Lowest level of a hexomino with repulsive and attractive walls

A · ·
B C ·
D E F

In the union of these 6 unit squares, a particle has the energy ∫|∇ψ|² + ∮αψ², so that ∂ψ/∂n + αψ = 0 on the boundary. Here α = −1.5 along the right of C, the top of C and the top of F; and α = 0.5 on every other wall. Bound the lowest eigenvalue λ, in the continuum, and decide its sign. Also bound s = ∫ψ² over the walls with α = −1.5, for the normalized ground state.

Bounds are rounded outwards (lower ones down, upper ones up). Gaps and the bounds on s come from the printed numbers.

A constant ψ gives λ ≤ (0.5×9 − 1.5×3)/6 = 0. Along a straight run of squares, the energy per unit probability is at least the lowest level of an interval with the same length and end coefficients.

direction | runs | length | α at the ends | level ≥
along x | A | 1 | 0.5, 0.5 | 0.921
along x | BC | 2 | −1.5, 0.5 | −2.262
along x | DEF | 3 | 0.5, 0.5 | 0.264
along y | ABD | 3 | 0.5, 0.5 | 0.264
along y | CE | 2 | −1.5, 0.5 | −2.262
along y | F | 1 | −1.5, 0.5 | −2.462

No square's two runs are cheaper than C's, so slicing gives λ ≥ −4.524.

From above, try a piecewise bilinear ψ with these corner values:

 0  0  ·  ·
 0  2 20  ·
 0  1  2  1
 0  0  0  0

Summed over A to F, ∫|∇ψ|² = (16 + 16 + 1372 + 4 + 16 + 16)/6 = 240 and ∫ψ² = (16 + 28 + 2020 + 4 + 28 + 28)/36 = 59. The integral of ψ² is 895/3 where α = −1.5 and 5/3 where α = 0.5. So λ ≤ −620/177 ≤ −3.502.

Hersch's method gives each shared edge its own number p, and adds p∫ψ² over that edge to the energy on one side and −p∫ψ² on the other, which changes nothing in total. Each square then separates into intervals with these Robin coefficients at their ends (α at walls), and λ is at least the lowest square's level. The table gives each interval's two coefficients and its ground state, with rounded constants and coordinates measured within the square, and adds up the exact levels, each rounded down.

square | x ends: ground state | y ends: ground state | level ≥
A | (0.5, 0.5): cos(0.960x − 0.48) | (−2.24, 0.5): cosh(2.27(1−y) + 0.22) | 0.921 − 5.157 = −4.236
B | (0.5, −2.61): cosh(2.63x + 0.19) | (1.41, 2.24): cos(1.65y − 0.71) | −6.910 + 2.708 = −4.202
C | (2.61, −1.5): sinh(1.45x + 0.63) | (2.5, −1.5): sinh(1.46y + 0.67) | −2.115 − 2.126 = −4.241
D | (0.5, −1.35): cosh(1.43x + 0.37) | (0.5, −1.41): cosh(1.48y + 0.35) | −2.037 − 2.202 = −4.239
E | (1.35, 1.25): cos(1.46x − 0.75) | (0.5, −2.5): cosh(2.52y + 0.20) | 2.121 − 6.359 = −4.238
F | (−1.25, 0.5): cosh(1.33(1−x) + 0.39) | (0.5, −1.5): cosh(1.57y + 0.33) | −1.774 − 2.462 = −4.236

Hence λ ≥ −4.241, set by C. Subdividing tightens this. Each row below uses the optimal p on its grid for the lower bound, and Rayleigh–Ritz with piecewise biquadratic functions for the upper one. The best trial state's kinetic energy is 5.31. Graded parts grow as 1:3:5:… from both ends.

parts per side | numbers p | functions | lower | upper | gap/kinetic energy | time
1 | 6 | 37 | −4.239 | −4.065 | 3.3% | 5 ms
2 equal | 36 | 121 | −4.192 | −4.120 | 1.4% | 10 ms
4 graded | 168 | 433 | −4.157 | −4.136 | 0.40% | 20 ms
8 graded | 720 | 1633 | −4.1450 | −4.1399 | 0.096% | 60 ms
16 graded | 2976 | 6337 | −4.1417 | −4.1404 | 0.024% | 0.2 s

The attraction pulls λ below zero, which the bilinear trial state is the first to prove.

If α = −1.5 is changed to β, the old ground state shows that the new level is at most −4.1404 + (β + 1.5)s.

β | lower | upper | hence
−2.25 | −9.9621 | −9.9605 | s ≤ 7.77
−1.65 | −5.1329 | −5.1306 | s ≤ 6.62
−1.35 | −3.2426 | −3.2402 | s ≥ 5.98
−0.75 | −0.6428 | −0.6410 | s ≥ 4.66

The best biquadratic trial state has s = 6.31, with 50.0% along the right of C, 49.4% along the top of C and 0.6% along the top of F.